Closed-walk bounds for the Γ-matrix Kitaev model on a bond-depleted pyrochlore lattice, K = (1, 1, 3, 2)

Spins 3/2, each with five anticommuting Hermitian matrices Γ that square to 1, sit on an infinite pyrochlore lattice with 1/3 of its bonds removed. Its 3D cell has four sites (A1, A2, B, C), and A2(1,0,0) is A2 shifted by (1,0,0) cells. Each cell's eight bonds form four symmetry classes:
class 1, K₁ = 1: A1–A2, A1–A2(1,0,0) (making chains)
class 2, K₂ = 1: A1–C, A2–C(0,0,1) (making three-site paths)
class 3, K₃ = 3: A1–B(0,1,0), A2–B (making three-site paths)
class 4, K₄ = 2: A1–B, A2–B(−1,1,0) (making three-site paths)
A site uses a different Γ for each of its bonds in H = Σ K ΓᵢΓⱼ. Bound the ground-state energy per site, e, without assuming a flux sector.

Bounds are rounded outwards (lower ones down, upper ones up). Gaps come from the printed bounds.

Kitaev's mapping turns H into free Majorana fermions with conserved bond signs uᵢⱼ = −uⱼᵢ = ±1. For the best signs, e = −⟨|ε|⟩/2, averaged over the eigenvalues ε of Mᵢⱼ = iKuᵢⱼ. Row sums show |ε| ≤ 10. The moments μₙ = ⟨εⁿ⟩ count closed walks, and odd loops cancel against their reverses. Let w₁ be the mean product of iu around these loops, from −1 (π flux) to 1:
w₁: A1–B–A2(1,−1,0)–A1(1,−1,0)–B(1,0,0)–A2(1,0,0), one hexagon a cell
With ΣK² = 16 at A1, 26 at B and 2 at C,
  μ₂ = 15
  μ₄ = 497
  μ₆ = 19086 + 108w₁
  μ₈ = 783705 + 12672w₁ + 13640v
where −1 ≤ v ≤ 1 averages the 16 further loops a cell that 8 steps can trace.

Cauchy–Schwarz gives e ≥ −√μ₂/2 ≥ −1.9365. An even polynomial that touches t = |ε| from above at 2 and 6 uses more:
  10944 + 3760t² − 92t⁴ + t⁶ − 12288t = (t − 2)²(t − 6)²(76 + 16t + t²) ≥ 0.
Averaging gives 12288⟨|ε|⟩ ≤ 40706 + 108w₁, which is at most 40814, at w₁ = 1. So e ≥ −20407/12288 > −1.6608.

For a trial sector, take u = 1 along each bond as listed, but −1 on A2–C(0,0,1), A1(0,0,1)–A2(0,0,1) and A2(0,0,1)–B(0,0,1), repeated by (1,0,0), (1,−1,1) and (0,1,1). Then w₁ = 1, and this sector has μ₄ = 497 and μ₆ = 19194. Hölder's inequality gives e ≤ −√(μ₂³/μ₄)/2 ≤ −1.3029, and polynomials under |ε| of degree 8, 12 and 32 give −1.4507, −1.4888 and −1.5460. An uncertified band sum is −1.5591.

Any even polynomial above |ε| on [0, 10] bounds e from below once every loop is given its worst flux. A linear program picks one of each degree, and Sturm's theorem checks it. The last two columns describe the uncertified optimum, and like the gap they use the loop relations.
degree | loop types | e ≥ | with loop relations | relative gap to −1.5460 | touches at t | w₁
2 | 0 | −1.9365 | −1.9365 | 25% | 3.9 | –
4 | 0 | −1.8367 | −1.8367 | 19% | 3.4, 10.0 | –
6 | 1 | −1.6570 | −1.6570 | 7.2% | 2.0, 6.3 | 1
8 | 11 | −1.6466 | −1.6466 | 6.5% | 1.9, 6.2, 10.0 | 1
10 | 36 | −1.6062 | −1.6039 | 3.7% | 1.4, 4.8, 6.7 | 1
12 | 151 | −1.6044 | −1.5983 | 3.4% | 1.3, 4.5, 6.6, 10.0 | 0.75
The 1452 loop relations at degree 12 are among the linear inequalities that follow when two loops' signs fix that of a third.

The best lower bound is the table's entry for degree 12 with loop relations, from a separate polynomial that isn't printed. So −1.5983 ≤ e ≤ −1.5460. The 0.0523 between the bounds is too wide for this energy argument to fix the sign of w₁.